13 strictly correlated electrons in a Gaussian dot with a dome-shaped core

In the continuous plane, 13 electrons have a density ρ that is the sum of a part ∝ √(1 − r²/4) for r < 2, holding 1, and a part ∝ exp(−r²/25), holding 12. Pairs at distance d repel with w = 1/√(d² + 1). V is the least mean repulsion of any plan, a joint distribution of the 13 positions with density ρ.

Bounds on V are rounded outwards (lower ones down, upper ones up), and percentages come from the printed numbers unless stated otherwise.

A first bound uses only ∫r²ρ = 1·1.6 + 12·25 = 301.6. As Σ_{i<j} d² = 13Σ|r_i|² − |Σr_i|², the mean d² of the 78 pairs is at most (1/6)·301.6 ≈ 50.3, and since w is falling and convex in d², V is at least 78 times w at that d²: V ≥ 10.8.

Upper bounds. The mean number N(r) within r is 1, 2, … at r = 1.11, 1.62, 2.13, 2.68, 3.18, 3.67, 4.16, 4.68, 5.24, 5.89, 6.69, 7.88. Cut ρ into 2600 thin annuli of equal weight, deal them into 200 equally likely configurations, optimize each one's angles and rotate it at random. Placing electrons at N(r) = t, 1 + t, 2 + t, … for 0 < t < 1 gives V ≤ 14.8692, the zigzag t, 2 − t, 2 + t, 4 − t, 4 + t, … gives 14.8412, and annealing the deal gives 14.8311 (11 s).

Lower bounds. Suppose w ≥ g = u(r) + u(r′) + Σ_{l≤L} K_l(r, r′) cos lθ at all radii and mutual angles θ, where each kernel K_l is positive semidefinite. Summed over all pairs and self-pairs, its term is a sum of squared multipole moments, which average at least those of ρ (zero for l > 0). So V ≥ 12∫ρu + ½∬ρρK₀ − ½Σ∫ρK_l(r, r). A semidefinite program finds g in 20 radial splines, and interval arithmetic checks it everywhere, lowering it slightly where needed. Gaps to the best plan are relative to its repulsion:
L | unknowns | V ≥ | gap | time | g at r = r′ = 3.9
0 | 210 | 10.9890 | 26% | 5 s | 0.127
1 | 420 | 13.6309 | 8.1% | 11 s | 0.177 + 0.070 cos θ
2 | 630 | 14.4467 | 2.6% | 11 s | 0.205 + 0.109 cos θ + 0.031 cos 2θ
3 | 840 | 14.7187 | 0.76% | 13 s | 0.221 + 0.133 cos θ + 0.050 cos 2θ + 0.015 cos 3θ
4 | 1050 | 14.8000 | 0.21% | 13 s | 0.231 + 0.147 cos θ + 0.060 cos 2θ + 0.023 cos 3θ + 0.006 cos 4θ
6 | 1470 | 14.8186 | 0.084% | 21 s | 0.236 + 0.156 cos θ + 0.067 cos 2θ + 0.028 cos 3θ + 0.010 cos 4θ + 0.003 cos 5θ
8 | 1890 | 14.8190 | 0.082% | 32 s | 0.236 + 0.156 cos θ + 0.067 cos 2θ + 0.028 cos 3θ + 0.010 cos 4θ + 0.003 cos 5θ
Terms of g under 0.0005 in size are left out.

So 14.8190 ≤ V ≤ 14.8311. What follows is uncertified. In the best plan, multipole fluctuations account for 2% of the unrounded gap (l = 0), 10% (l = 1), 5% (l = 2), 4% (l = 3) and 4% (l = 4). The rest is any other l, w − g on the plan's pairs, and discretization.

The bound's derivative approximates the Kantorovich potential v = δV/δρ; a trap −v would balance the repulsion. The last three columns are averages over the best plan, for an electron at r and for the count within r:
r | N(r) | ρ | v − v(10) | outward force | distance to nearest neighbour | count's variance
0.49 | 0.20 | 0.27 | 2.32 | 0.13 | 2.0 | 0.2
0.85 | 0.60 | 0.26 | 2.27 | 0.19 | 2.1 | 0.2
1.6 | 1.95 | 0.21 | 2.08 | 0.29 | 2.2 | 0.4
2.3 | 3.29 | 0.12 | 1.86 | 0.34 | 2.3 | 0.3
3 | 4.63 | 0.11 | 1.62 | 0.34 | 2.5 | 0.2
3.6 | 5.85 | 0.091 | 1.42 | 0.34 | 2.7 | 0.2
4.2 | 7.07 | 0.075 | 1.22 | 0.32 | 3.0 | 0.3
4.9 | 8.41 | 0.058 | 0.999 | 0.30 | 3.4 | 0.3
5.7 | 9.73 | 0.042 | 0.775 | 0.26 | 3.8 | 0.2
6.8 | 11.11 | 0.024 | 0.512 | 0.22 | 4.4 | 0.4
8.7 | 12.42 | 0.0074 | 0.171 | 0.15 | 5.5 | 0.2
10 | 12.78 | 0.0028 | 0 | 0.12 | 6.4 | 0.2

How closely the rounded series for g follow w at r = r′ = 3.9 (rounded and not yet lowered, they can slightly exceed it):
θ | w | L = 1 | L = 2 | L = 4 | L = 8
15° | 0.701 | 0.245 | 0.337 | 0.444 | 0.470
30° | 0.444 | 0.238 | 0.315 | 0.385 | 0.397
45° | 0.318 | 0.226 | 0.282 | 0.313 | 0.314
60° | 0.248 | 0.212 | 0.244 | 0.249 | 0.249
75° | 0.206 | 0.195 | 0.206 | 0.204 | 0.206
90° | 0.178 | 0.177 | 0.174 | 0.177 | 0.179
105° | 0.160 | 0.159 | 0.150 | 0.160 | 0.160
120° | 0.146 | 0.142 | 0.135 | 0.148 | 0.146
150° | 0.132 | 0.116 | 0.126 | 0.131 | 0.132
180° | 0.127 | 0.107 | 0.127 | 0.127 | 0.126

Each program's dual is a relaxed pair distribution. In any plan 13 + 2⟨Σ_{i<j} cos lθ⟩ is a mean square, but these distributions need to keep it nonnegative only for l ≤ L:
l | L = 1 | L = 2 | L = 4 | L = 8 | plan
1 | 0.1 | 0.2 | 0.3 | 0.2 | 0.1
2 | −134 | 0.6 | 1.3 | 1.7 | 1.8
3 | 46 | −119 | 0.4 | 0.5 | 0.7
4 | 144 | 59 | 10 | 10 | 11
5 | −38 | 18 | −53 | 4 | 2.8
6 | −92 | 107 | 71 | 4 | 9